Lowest level of a quantum-well structure with 350 meV barriers

In this cross-section the outer rectangles reach to infinity. The inner columns are 6, 8 and 4 nm wide, and the inner rows, from the top, 6 and 4 nm high.

  1   [2]   3   [4]   5
 [6]  [7]  [8]  [9]  10
 11  [12]  13  [14] [15]
 16  [17]  18   19   20

Brackets mark the well material, with V = 0 and effective mass m = 0.067. Elsewhere V = 350 meV and m = 0.1. Bound the lowest level E of −∇·c∇ + V in the plane, where c = (38.1/m) meV·nm², and its binding energy below the continuum of the quantum wells. Where is the coarse lower bound's slack?

Bounds, including those on the binding energy, are rounded outwards (lower ones down, upper ones up). Gaps and binding energies come from the printed bounds.

In meV and nm, c = 568.7 in the well and 381.0 outside. Motion along any one column or row costs at least that line's one-dimensional lowest level ε.

line | well widths | ε ≥
column 1, 6, 11, 16 | 6 nm | 67.4
column 2, 7, 12, 17 | unbounded | 0
column 3, 8, 13, 18 | 6 nm | 67.4
column 4, 9, 14, 19 | unbounded | 0
column 5, 10, 15, 20 | 4 nm | 110
row 1, 2, 3, 4, 5 | 6 nm and 4 nm | 67.4
row 6, 7, 8, 9, 10 | unbounded | 0
row 11, 12, 13, 14, 15 | 6 nm and unbounded | 0
row 16, 17, 18, 19, 20 | 6 nm | 67.4

The outermost lines put the continuum's edge between 67.402 and 67.403. With ε as the potential along the other axis, and the smaller c throughout, the adiabatic bound is E ≥ 29.8 by columns and 16.7 by rows. Hard walls around a 6 nm strip give E ≤ 568.7×π²/36 ≤ 156.0, too high to show binding.

Hersch's method gives each shared border its own number p, and adds p∫ψ² over that border to the energy on one side and −p∫ψ² on the other, which changes nothing in total. Each rectangle then separates into intervals with these Robin coefficients at their ends (c∂ψ/∂n + pψ = 0), and E is at least the lowest rectangle's level. The table gives each interval's two coefficients and its ground state, with rounded constants and coordinates measured within the rectangle, and adds up the exact levels, each rounded down.

rectangle | x ends: ground state | y ends: ground state | level ≥
1 | (open, −240): exp(0.630x) | (−240, open): exp(−0.630y) | 350 − 151.2 − 151.2 = 47.6
2 | (240, 250): cos(0.314x − 0.93) | (−80, open): exp(−0.141y) | 55.9 − 11.3 = 44.6
3 | (−250, −230): cosh(0.657(8−x) − 1.6) | (−230, open): exp(−0.604y) | 350 − 164.5 − 138.9 = 46.6
4 | (230, 340): cos(0.427x − 0.76) | (−180, open): exp(−0.317y) | 103.7 − 57.0 = 46.7
5 | (−340, open): exp(−0.892x) | (−20, open): exp(−0.0525y) | 350 − 303.5 − 1.1 = 45.4
6 | (open, −80): exp(0.141x) | (260, 240): cos(0.316y − 0.97) | −11.3 + 56.7 = 45.4
7 | (80, 80): cos(0.202x − 0.61) | (70, 80): cos(0.197y − 0.56) | 23.3 + 21.9 = 45.2
8 | (−80, 90): sinh(0.139(8−x) + 1.4) | (260, 230): cos(0.314y − 0.97) | −11.0 + 55.8 = 44.8
9 | (−90, 320): sin(0.0884(4−x) + 0.16) | (140, 180): cos(0.268y − 0.74) | 4.4 + 40.9 = 45.3
10 | (−320, open): exp(−0.840x) | (−110, 20): cosh(0.300(6−y) + 0.18) | 350 − 268.8 − 34.3 = 46.9
11 | (open, −210): exp(0.551x) | (20, −260): cosh(0.687y + 0.077) | 350 − 115.8 − 180.0 = 54.2
12 | (210, 210): cos(0.298x − 0.89) | (110, −70): sinh(0.0755y + 0.41) | 50.3 − 3.3 = 47.0
13 | (−210, −200): cosh(0.556(8−x) − 1.8) | (20, −260): cosh(0.687y + 0.077) | 350 − 118.0 − 180.0 = 52.0
14 | (200, 130): cos(0.345x − 0.79) | (370, −140): sinh(0.197y + 0.31) | 67.6 − 22.2 = 45.4
15 | (−130, open): exp(−0.229x) | (330, 110): sin(0.371y + 0.57) | −29.8 + 78.1 = 48.3
16 | (open, −340): exp(0.892x) | (open, −20): exp(0.0525y) | 350 − 303.5 − 1.1 = 45.4
17 | (340, 340): sin(0.348x + 0.53) | (open, −110): exp(0.193y) | 68.8 − 21.3 = 47.5
18 | (−340, −320): cosh(0.892(8−x) − 1.7) | (open, −20): exp(0.0525y) | 350 − 303.5 − 1.1 = 45.4
19 | (320, 60): sin(0.383x + 0.43) | (open, −370): exp(0.971y) | 350 + 55.9 − 359.4 = 46.5
20 | (−60, open): exp(−0.157x) | (open, −330): exp(0.866y) | 350 − 9.5 − 285.9 = 54.6

Hence E ≥ 44.6, set by rectangle 2. Subdividing tightens this. Each row below uses the optimal p on its grid for the lower bound, and Rayleigh–Ritz with piecewise biquadratic functions for the upper one. Those end in exponential tails.

parts per inner side | per open side | numbers p | lower | upper | gap/binding | time
1 | 1 | 31 | 45.64 | 55.20 | 51% | 9 ms
2 | 2 | 142 | 47.64 | 49.15 | 8.1% | 30 ms
4 | 4 | 604 | 48.31 | 48.71 | 2.1% | 90 ms
8 | 8 | 2488 | 48.561 | 48.661 | 0.53% | 0.6 s
16 | 17 | 10676 | 48.631 | 48.657 | 0.14% | 4.7 s

It binds by 18.745 to 18.772 meV (the table divides by the first), where the adiabatic bound allows 37.7 and the certificate 22.9.

With undivided rectangles, the best p makes all 20 levels equal, and their Lagrange multipliers act as probabilities. On the best trial state the 20 inequalities have a total slack of 48.657 − 45.64 ≈ 3.0. The shares, uncertified, are:

rectangle | multiplier | trial probability | slack
7 | 35.0% | 39.3% | 6.1%
8 | 14.4% | 13.9% | 6.1%
2 | 16.5% | 13.8% | 8.7%
6 | 15.6% | 13.8% | 7.9%
12 | 10.5% | 10.6% | 4.7%
17 | 3.0% | 3.3% | 0.3%
3 | 1.0% | 1.1% | 18.5%
1 | 1.0% | 1.0% | 20.4%
13 | 0.8% | 1.0% | 11.7%
11 | 0.8% | 0.9% | 13.2%
9 | 0.9% | 0.8% | 0.4%
14 | 0.1% | 0.1% | 0.6%
4 | 0.1% | 0.1% | 0.5%
the other seven together | 0.3% | 0.3% | 0.9%